Casimir bounds for Mn₈ as a hexagonal bipyramid

All 8 sites are Mn³⁺ (s = 2). H = Σ J Sᵢ·Sⱼ over 18 bonds (model values, cm⁻¹):
J = 10 on 1–7, 1–8, 2–7, 2–8, 3–7, 3–8, 4–7, 4–8, 5–7, 5–8, 6–7, 6–8
J = 4 on 1–2, 1–6, 2–3, 3–4, 4–5, 5–6
Bound E₀, the lowest of its 390,625 energies, by splitting H into solvable pieces.

Bounds are rounded outwards (lower ones down, upper ones up). Gaps come from the printed bounds.

If H is a sum of pieces, E₀ is at least the sum of their lowest eigenvalues. S(A) sums the spins on the sites A, so S(A)² = Σ s(s+1) + 2Σ Sᵢ·Sⱼ. Two such spins of sizes a and b, coupled to c (written a ⊗ b → c), have S(A)·S(B) = [c(c+1) − a(a+1) − b(b+1)]/2. Images are under the 24 symmetries generated by (2 6)(3 5), (7 8) and (1 2 3 4 5 6).

Minimizing each bond, E₀ ≥ −6×4×2×(2 + 1) − 12×10×2×(2 + 1) = −864. That would need S₇·S(1…6) = −6×6 = −36, below its minimum −26.

A star is a site with some of its neighbours. A linear program shares the couplings among stars:
  8 S₇·S(1…6) ≥ −8×2×(12 + 1) = −208; likewise S₈·S(1…6)
  2 S₁·S(2,6,7,8) ≥ −2×2×(8 + 1) = −36 [6 images]
Pairs in several pieces get their full J: 2×2 = 4 on 1–2; 8 + 2 = 10 on 1–7 (and pairs equivalent by symmetry). So E₀ ≥ −2×208 − 6×36 = −632. No weights do better: ⟨Sᵢ·Sⱼ⟩ = −14/3 on 1–2, 1–6, 2–3, 3–4, 4–5, 5–6; −13/3 on 1–7, 1–8, 2–7, 2–8, 3–7, 3–8, 4–7, 4–8, 5–7, 5–8, 6–7, 6–8 obeys all such inequalities at this energy. But it makes S(1,2,7)² = 18 + 2×(−14/3 − 2×13/3) = −26/3, below its minimum 0.

Adding triangles:
  6 S₇·S(1…6) ≥ −6×2×(12 + 1) = −156; likewise S₈·S(1…6)
  S(1,2,7)² ≥ 0 [12 images]
Pairs in several pieces get their full J: 2×2 = 4 on 1–2; 6 + 2×2 = 10 on 1–7 (and pairs equivalent by symmetry). Subtract the squares' s(s+1) terms, 36×6 = 216. So E₀ ≥ −2×156 − 216 = −528. Bicliques such as S(7,8)·S(1…6) gain nothing.

S(A)², S(B)² and S(A)·S(B) commute, so mixed pieces are solvable too, bonded or not:
  10 S₇·S(1…6) + 0.8 S(1…6)² is least at 2 ⊗ 12 → 10: 10×(−26) + 0.8×156 = −135.2 [2 images]
  −1.6 S(1,2)·S(4,5) + 0.4 S(1,2)² + 0.4 S(4,5)² is least at 4 ⊗ 4 → 8: −1.6×16 + 0.4×20 + 0.4×20 = −9.6 [3 images]
  −1.6 S₁·S₃ ≥ −1.6×2×2 = −6.4; likewise S₁·S₅, S₂·S₄, S₂·S₆, S₃·S₅ and S₄·S₆
Pairs in several pieces get their full J: 2×1.6 + 0.8 = 4 on 1–2; 2×1.6 − 2×1.6 = 0 on 1–3, 1–4 (and pairs equivalent by symmetry). Subtract the squares' s(s+1) terms, 14.4×6 = 86.4. So E₀ ≥ −2×135.2 − 3×9.6 − 6×6.4 − 86.4 = −424.

Any state's mean energy bounds E₀ from above. A collinear state with 7, 8 down frustrates 1–2, 1–6, 2–3, 3–4, 4–5, 5–6 and gives −12×40 + 6×16 = −384. In a coupled state Sᵢ acts as gᵢS(A) (projection theorem), with g = 1 at first. Joining A to B adds the energy K times the product S(A)·S(B), where K = Σ J gᵢgⱼ over the bonds between them:
  Align S(1…6) to 12: g = 1/6, inner bonds 6×4×4 = 96.
  Align S(7,8) to 4: g = 1/2.
  S(1…6) with S(7,8), 12 ⊗ 4 → 8: product (72 − 156 − 20)/2 = −52, K = 12×10×(1/6)×(1/2) = 10, energy −520.
So E₀ ≤ 96 − 520 = −424, with S = 8.

method | certified E₀ | relative gap to −424.00
18 bonds | ≥ −864.00 | 104%
+ 180 stars | ≥ −632.00 | 49%
+ 12 triangles | ≥ −528.00 | 25%
+ 75 bicliques | ≥ −528.00 | 25%
11 pieces as above | ≥ −424.00 | 0
SDP, ⟨O†O⟩ ≥ 0 for O linear in the spins (5 moments, <0.1 s) | ≥ −576.01 | 36%
SDP, O quadratic (44 moments, 0.1 s) | ≥ −424.001 | <0.001%
collinear | ≤ −384.00 | 9.4%
coupled | ≤ −424.00 | 0

The bounds meet: E₀ = −424 cm⁻¹ exactly, and the coupled state minimizes every piece of the last split at once.